Hydrogen in a spherical cavity with a screening cloud and a Robin wall: local-energy bounds

In atomic units, H = −½∇² − 1/r + 1 − (4/27)r² acts in the 3D continuum region r < 1.5, with ∂ψ/∂r = −2ψ at r = 1.5. The terms after the first two are the potential of a uniform cloud of charge −1 that fills the ball. Bound E, the lowest level with ℓ = 2, from both sides. Levels are counted within that sector.

Bounds are rounded outwards (lower ones down, upper ones up). Gaps come from the printed numbers.

Put r = 1.5x and write the radial function as r² f(x). On 0 < x < 1,
  Hf = [−2x f″ − 12f′ − (6 − 9x + 3x³)f]/(9x).
The boundary condition is f′(1) = −5f(1). If f > 0 inside, E lies between the extremes of the local energy e = Hf/f (Barta). For e to stay finite, f needs f′(0) = −½f(0) (the cusp).

For f = a₀ + a₁x + a₂x² that means a₀ + 2a₁ = 0 and 5a₀ + 6a₁ + 7a₂ = 0, so f = 14 − 7x − 4x². Then e = (280 − 39x − 78x² + 21x³ + 12x⁴)/(126 − 63x − 36x²), which is least at x = 0 and greatest at x = 1, so 20/9 ≤ E ≤ 196/27.

Degree 3 allows:
  f = 14 − 7x − 12x² + 7x³,
  f′ = −7 − 24x + 21x²,
  f″ = −24 + 42x,
  9x·Hf = 504x − 327x² − 192x³ + 84x⁴ + 36x⁵ − 21x⁶,
  e = (168 − 109x − 64x² + 28x³ + 12x⁴ − 7x⁵)/(42 − 21x − 36x² + 21x³).
Expand both polynomials in x^j(1 − x)^(5 − j):
j | numerator | denominator | ratio
0 | 168 | 42 | 4.000
1 | 731 | 189 | 3.868
2 | 1180 | 300 | 3.933
3 | 862 | 207 | 4.164
4 | 280 | 60 | 4.667
5 | 28 | 6 | 4.667
The denominators are positive, so f has no other zero and e is a weighted mean of the ratios. Rows 1 and 4, rounded outwards, prove 3.867 ≤ E ≤ 4.667.

Degree 7 does better:
  f = 1268 − 634x − 1240x² + 556x³ + 426x⁴ − 179x⁵ − 60x⁶ + 26x⁷,
  f′ = −634 − 2480x + 1668x² + 1704x³ − 895x⁴ − 360x⁵ + 182x⁶,
  f″ = −2480 + 3336x + 5112x² − 3580x³ − 1800x⁴ + 1092x⁵,
  9x·Hf = 49936x − 24954x² − 48972x³ + 22250x⁴ + 16548x⁵ − 7287x⁶ − 1974x⁷ + 771x⁸ + 180x⁹ − 78x¹⁰,
  e = (49936 − 24954x − 48972x² + 22250x³ + 16548x⁴ − 7287x⁵ − 1974x⁶ + 771x⁷ + 180x⁸ − 78x⁹)/(11412 − 5706x − 11160x² + 5004x³ + 3834x⁴ − 1611x⁵ − 540x⁶ + 234x⁷).
Expand both polynomials in x^j(1 − x)^(9 − j):
j | numerator | denominator | ratio
0 | 49936 | 11412 | 4.375745
1 | 424470 | 97002 | 4.375889
2 | 1549092 | 354024 | 4.375669
3 | 3175358 | 725724 | 4.375435
4 | 4016148 | 917874 | 4.375489
5 | 3240339 | 740511 | 4.375815
6 | 1662538 | 379908 | 4.376159
7 | 520929 | 119052 | 4.375643
8 | 89880 | 20538 | 4.376278
9 | 6420 | 1467 | 4.376278
Rows 3 and 8, rounded outwards, prove 4.375434 ≤ E ≤ 4.376279. Subdivision sharpens that to 4.375619 ≤ E ≤ 4.376279, with e least near x = 0.38.

The next level in the sector is Δ ≈ 8.50 higher. Polynomials fitted to flatten e about a numerical solution's energy, checked exactly, give:
degree | lower | upper | gap/Δ | seconds
4 | 4.24 | 4.50 | 0.031 | 0.006
6 | 4.3742 | 4.3776 | 4.0e-4 | 0.01
8 | 4.375947 | 4.375964 | 2.0e-6 | 0.02
10 | 4.375955600 | 4.375955697 | 1.1e-8 | 0.02

At E ≈ 4.376 the eigenfunction's series begins 1 − 0.5x − 0.978x² + 0.439x³ + 0.334x⁴ − 0.138x⁵, and f/1268 begins 1 − 0.5x − 0.978x² + 0.438x³ + 0.336x⁴ − 0.141x⁵. The printed f of degree 7 has ⟨r⟩ ≈ 1.155, against 1.155 for the eigenfunction (both uncertified). Its bounds are 7.8e-5 Δ apart, while its mean energy agrees with E to 1e-8 Δ.

The sector's lowest level of H + gr² is concave in g, with slope ⟨r²⟩. Local-energy bounds put it above 4.51409 at g = 0.1, above 4.23728 at g = −0.1 and below 4.37596 at g = 0. The two chords give 1.3813 ≤ ⟨r²⟩ ≤ 1.3868.